22 spin-polarized electrons on Haldane's sphere at 2l = 42 with V₁ and V₃ repulsion

N = 22 spin-polarized electrons share the 43 orbitals of one Landau level on a sphere, a finite shell with l = 21. That is one flux quantum above the value 2l = 2 N − 3 of the Moore–Read ν = 1/2 state. With n_m the number of pairs of angular momentum 2l − m (m odd), and Haldane's pseudopotentials V_m as coefficients,
H = n₁ + 0.75 n₃.
Bound the ground-state energy E.

Bounds are rounded outwards (lower ones down, upper ones up), and the certificate's constant down. Gaps come from the printed numbers, and the shares of the excess are rounded to sum to 100%.

The 21 numbers n_m ≥ 0 sum to 231. Spread evenly over the pair states they give 36.39, the mean energy of all 1.1×10¹² states. The occupations 1110000000011111111111000000000001111111100 of the L_z orbitals give E ≤ 29.18. An unrestricted determinant (0.6 s) gives E ≤ 28.85. Gaps to the best upper bound are given as shares of the 7.54 gained below that mean.

Minimizing ⟨H⟩ over mean n_m, under conditions that every state obeys, bounds E from below. The rank-k density multipole has the square G_k = 22 + 2 Σ R_k(m) n_m ≥ 0, where the 6j symbol in R_k(m) = 43(−1)^m{21 21 42−m; 21 21 k} makes it a polynomial in x = (42 − m)(43 − m)/924 − 1: R₁ = x, R₂ = (924 x² + x − 308)/615. The 21 holes form h_m = n_m − (1/43) w_m ≥ 0 pairs in a channel of w_m states, so n₁ ≥ 83/43, n₃ ≥ 79/43, n₅ ≥ 75/43 and so on.
The G_k with k ≤ 3 leave the bound at the trivial 0.
With G₁, …, G₄ alone, the minimum 9.40 has n₁ ≈ 9.40, n₅ ≈ 87.08, n₁₇ ≈ 35.24, n₁₉ ≈ 75.54 and n₄₁ ≈ 23.74, where R₄ ≈ 0.030, −0.331, 0.084, −0.114, 0.978 and G₁ = G₂ = G₃ = G₄ = 0. Dually, with rounded multipliers, every V_m ≥ 0.1222 + 0.4224 R₁ + 0.5557 R₂ + 0.4951 R₃ + 0.2410 R₄, and Σ R_k n_m ≥ −11, so E ≥ 231·0.1222 − 11·1.7142 ≥ 9.37.
With G₁, …, G₅ alone, the minimum 13.33 has n₁ ≈ 13.34, n₅ ≈ 74.72, n₁₅ ≈ 71.97, n₁₇ ≈ 19.38, n₂₉ ≈ 28.70 and n₃₁ ≈ 22.89, where R₅ ≈ −0.213, 0.023, −0.287, −0.349, 0.400, 0.265 and G₁ = G₂ = G₃ = G₄ = G₅ = 0. Dually, again with rounded multipliers, every V_m ≥ 0.1471 + 0.4156 R₁ + 0.5532 R₂ + 0.5038 R₃ + 0.3022 R₄ + 0.1039 R₅, so E ≥ 231·0.1471 − 11·1.8787 ≥ 13.31.
With G₁, …, G₈ alone, the minimum 13.34 has n₁ ≈ 13.34, n₅ ≈ 74.70, n₁₅ ≈ 72.44, n₁₇ ≈ 18.75, n₂₉ ≈ 30.55, n₃₁ ≈ 20.91 and n₄₁ ≈ 0.306, where R₈ ≈ −0.450, 0.048, 0.030, −0.224, −0.018, −0.298, 0.922 and G₁ = G₂ = G₃ = G₄ = G₅ = G₈ = 0.
With G₁, …, G₁₀ alone, the minimum 14.67 has n₁ ≈ 14.68, n₅ ≈ 67.48, n₁₁ ≈ 30.54, n₁₃ ≈ 13.75, n₁₇ ≈ 1.44, n₁₉ ≈ 62.70, n₂₉ ≈ 16.20, n₃₁ ≈ 17.92 and n₄₁ ≈ 6.30, where R₁₀ ≈ −0.320, −0.283, −0.137, −0.232, 0.256, 0.125, 0.309, 0.079, 0.881 and G₁ = G₂ = G₃ = G₄ = G₅ = G₈ = G₉ = G₁₀ = 0.
Each row gives the bound, and the multipole that its minimum violates most, both from unrounded n_m.
conditions | E ≥ | gap | worst multipole | time
G_k, k ≤ 3 | 0.00 | 383% | G₄ = −132 | 1 ms
G_k, k ≤ 4 | 9.40 | 258% | G₅ = −90 | 2 ms
G_k, k ≤ 5 | 13.33 | 206% | G₉ = −68 | 3 ms
G_k, k ≤ 6 | 13.33 | 206% | G₉ = −68 | 3 ms
G_k, k ≤ 8 | 13.34 | 206% | G₉ = −70 | 4 ms
G_k, k ≤ 10 | 14.67 | 188% | G₁₁ = −76 | 9 ms
G_k, k ≤ 12 | 16.09 | 169% | G₁₉ = −54 | 10 ms
G_k, k ≤ 16 | 16.09 | 169% | G₁₉ = −54 | 30 ms
G_k, k ≤ 20 | 17.51 | 150% | G₂₁ = −10 | 70 ms
G_k, k ≤ 28 | 17.59 | 149% | G₃₆ = −7.7 | 90 ms
G_k, k ≤ 42 | 17.60 | 149% | all ≥ 0 | 0.2 s
all G_k, holes | 17.69 | 148% | all ≥ 0 | 0.3 s

A rounded certificate for the full linear program subtracts
0.295 G₁ + 0.3357 G₂ + 0.2472 G₃ + 0.0995 G₄ + 0.0034 G₅ + 0.0336 G₇ + 0.0992 G₈ + 0.1304 G₉ + 0.1101 G₁₀ + 0.0525 G₁₁ + 0.0262 G₁₇ + 0.0626 G₁₈ + 0.0554 G₁₉ + 0.0359 G₂₀ + 0.0061 G₂₁ + 0.0083 G₃₆ + 0.0529 h₁₃ + 0.0132 h₂₉ + 0.0327 h₃₁ + 0.0208 h₃₃
from H, leaving the constant −35.11665 and pair energies ≥ 0.22852. So E ≥ 231·0.22852 − 35.11665 ≥ 17.67. The best trial state's excess of 11.18 over that sits, by unrounded values, in G₉ (13%), G₁₀ (12%), G₃ (10%), G₈ (10%), G₂ (8%) and G₁₈ (7%), with the other 40% in smaller terms. The unrounded certificate, which isn't printed, proves the stronger 17.69.

For cubic O, O†O + OO† has no three-body part, so it constrains the n_m too. Its positivity for O = a†a†a† (T1: 59 blocks up to 7×7, 0.2 s) gives 22.44 (gap 85%). Adding O = a†a†a (T2: 63 blocks up to 21×21, 0.9 s) gives 24.59 (gap 56%). In all, 24.59 ≤ E ≤ 28.85, with the lower bound from the run with T2, whose own certificate isn't printed.

The mean n_m for m ≤ 19 at each optimum, and the structure factor from all the unrounded n_m (uncertified):
m | x | spread evenly | linear program | + T1, T2 | best trial
1 | 0.86 | 21.23 | 15.92 | 15.59 | 17.09
3 | 0.69 | 20.21 | 2.38 | 12.00 | 15.67
5 | 0.52 | 19.19 | 47.37 | 33.15 | 21.60
7 | 0.36 | 18.16 | 18.32 | 18.63 | 22.21
9 | 0.21 | 17.14 | 19.73 | 17.78 | 19.60
11 | 0.07 | 16.12 | 9.74 | 13.52 | 16.68
13 | −0.06 | 15.09 | 1.37 | 9.97 | 13.73
15 | −0.18 | 14.07 | 9.70 | 12.99 | 11.99
17 | −0.30 | 13.05 | 16.00 | 16.30 | 11.61
19 | −0.40 | 12.02 | 23.21 | 14.70 | 11.73
G_k/22 for k = 1, …, 12, linear program: 0, 0, 0, 0, 0, 3.96, 0, 0, 0, 0, 0, 0.80.
+ T1, T2: 0.02, 0.06, 0.12, 0.21, 0.53, 1.88, 0.68, 0.40, 0.26, 0.31, 0.47, 0.62.
Best trial: 0.05, 0.12, 0.21, 0.28, 1.23, 0.81, 0.44, 0.49, 0.51, 0.55, 0.58, 0.68.

Adding ⟨H⟩ ≤ 28.85 and extremizing each quantity proves that every ground state has 11.83 ≤ ⟨n₁⟩ ≤ 21.22, 8.98 ≤ ⟨n₃⟩ ≤ 22.69, 0.89 ≤ ⟨G₅⟩ ≤ 48.00 and G₁ ≤ 17.1. As L(L + 1) = 462 G₁, its angular momentum is L ≤ 88, out of a possible 231.